Magnetization steps of spins 1/2 on a 19-site fragment of the triangular lattice

All 19 sites have spin s = 1/2. H = Σ J Sᵢ·Sⱼ over 33 bonds:
J = 1 on the path 4–5–…–9, 1–4, 1–5, 2–6, 2–7, 3–8, 3–9, 5–10, 6–10, 6–11, 7–11, 7–12, 8–12, 10–11, 10–13, 10–14, 11–12, 11–14, 11–15, 12–15, 12–16, 13–14, 14–15, 14–17, 15–16, 15–17, 17–18, 17–19, 18–19
Bound the lowest energy E(S) of each total spin. With M the total Sᶻ, which M are provably the ground state's in H − hM?

Bounds on E(S) are rounded outwards (lower ones down, upper ones up), and the largest ε is rounded up. Gaps, steps and percentages come from the printed numbers.

The polarized state has E(19/2) = 33×0.25 = 8.25. A magnon Σ uᵢS⁻ᵢ lowers this by ε if εuᵢ = Σⱼ J sⱼ(uᵢ − uⱼ). Here Σⱼ J sⱼ is 1 on {1,2,3,4,9,13,16,18,19}, 2 on {5,8,17}, 2.5 on {6,7,10,12,14,15} and 3 on {11}, which leads to ε(ε − 3/2)³(ε − 7/2)(ε⁴ − 8ε³ + (83/4)ε² − (39/2)ε + 19/4)(ε⁵ − (17/2)ε⁴ + (51/2)ε³ − (127/4)ε² + (235/16)ε − 55/32)² = 0. The largest ε is the top root of ε⁴ − 8ε³ + (83/4)ε² − (39/2)ε + 19/4, just under 3.8161. Magnons are bosons whose hard cores and SᶻSᶻ repulsion (J > 0) only raise the energy, so E(19/2 − k) ≥ 8.25 − 3.8161k, and ε is the saturation field.

For S = 11/2, split H − 1.5M into solvable pieces, whose minima add up to a lower bound. S(A) sums the spins on the sites A, and a ⊗ b → c gives the sizes of two spins and of their sum. M′ is a piece's own M:
  0.25 S₂·S₆ − 0.25M′ is least at 1/2 ⊗ 1/2 → 0: 0.25×(−0.75) − 0.25×0 = −0.1875; likewise S₂·S₇, S₁₀·S₁₃, S₁₂·S₁₆, S₁₃·S₁₄ and S₁₅·S₁₆
  0.25 S₁₁·S(6,7,10,12,14,15) is least at 1/2 ⊗ 3 → 5/2: 0.25×(−2) = −0.5
  0.5 S(1,4,5)² − 1.5M′ is least at spin 1/2: 0.5×0.75 − 1.5×(1/2) = −0.375; likewise S(3,8,9)² and S(17,18,19)²
  0.25 S(2,6,7)² − 0.75M′ is least at spin 1/2: 0.25×0.75 − 0.75×(1/2) = −0.1875; likewise S(10,13,14)² and S(12,15,16)²
  0.5 S(5,6,10)² is least at spin 1/2: 0.5×0.75 = 0.375; likewise S(7,8,12)² and S(14,15,17)²
  0.25 S(6,7,11)² − 0.25M′ is least at spin 1/2: 0.25×0.75 − 0.25×(1/2) = 0.0625; likewise S(10,11,14)² and S(11,12,15)²
  0.25 S(2,11)·S(6,7) − 0.25M′ is least at 1 ⊗ 1 → 0: 0.25×(−2) − 0.25×0 = −0.5; likewise S(10,14)·S(11,13) and S(11,16)·S(12,15)
Bonds in several pieces get their full J: 0.5 + 2×0.25 = 1 on 2–6, 6–11; 2×0.5 = 1 on 6–7 (and bonds equivalent by symmetry). The pieces' fields total 1.5 on 1, 3, 4, 5, 8, 9, 17, 18, 19; 0.75 + 3×0.25 = 1.5 on 2, 6, 7, 10, 12…16; 6×0.25 = 1.5 on 11. Subtract the squares' s(s+1) terms, 10.125. The sum is −6×0.1875 − 0.5 − 3×0.375 − 3×0.1875 + 3×0.375 + 3×0.0625 − 3×0.5 − 10.125 = −13.625, so at M = S, E(S) ≥ −13.625 + 1.5S.

A moment bound minimizes ⟨H⟩ requiring only ⟨O†O⟩ ≥ 0 for spin polynomials O of a given degree, and that S² acts as S(S+1) in the moments used. From degree 2 it also uses two facts about a sector's lowest state: ⟨[H, Sᵢ·Sⱼ×Sₖ]⟩ = 0, and ⟨[O, [H, O]]⟩ ≥ 0 for O = Σ c Sᵢ·Sⱼ. At S = 11/2 the sizes are 27 (<0.1 s) and 1095 (4 s) moments. Certified bounds on E(S), with the pieces retuned for each S:
S | multiplets | magnons ≥ | pieces ≥ | degree 1 ≥ | degree 2 ≥ | trial ≤
17/2 | 18 | 4.433 | 3.975 | −4.904 | 4.429 | 4.434
15/2 | 152 | 0.617 | 0.350 | −6.919 | 1.324 | 1.546
13/2 | 798 | −3.199 | −3.250 | −8.540 | −1.353 | −1.102
11/2 | 2907 | −7.015 | −5.375 | −9.811 | −3.547 | −3.293
9/2 | 7752 | −10.831 | −6.875 | −10.805 | −5.184 | −4.726
7/2 | 15,504 | −14.647 | −8.322 | −11.613 | −6.431 | −5.922
5/2 | 23,256 | −18.463 | −8.750 | −12.241 | −7.315 | −6.909
3/2 | 25,194 | −22.279 | −8.750 | −12.687 | −7.873 | −7.496
1/2 | 16,796 | −26.095 | −8.750 | −12.917 | −8.158 | −8.065

Relative to the spectrum's width, about 8.25 + 8.065 = 16.315, the worst gaps to the trial energies are 111% for magnons (at S = 1/2), 15% for pieces (at S = 7/2), 57% for degree 1 (at S = 17/2) and 3.1% for degree 2 (at S = 7/2).

M = S is lowest wherever its trial energy − hS is below the lower bound − hS′ of every other spin S′. That proves these steps below saturation:
  M = 1/2 between h = 0 and −7.873 + 8.065 = 0.192
  M = 11/2 between h = −3.293 + 5.184 = 1.891 and −1.353 + 3.293 = 1.94
  M = 17/2 between h = 4.434 − 1.324 = 3.11 and 8.25 − 4.434 = 3.816
The widest of these, at 17/19 of the full M, spans 19% of the saturation field. The table leaves M = 3/2, 5/2, 7/2, 9/2, 13/2 and 15/2 undecided.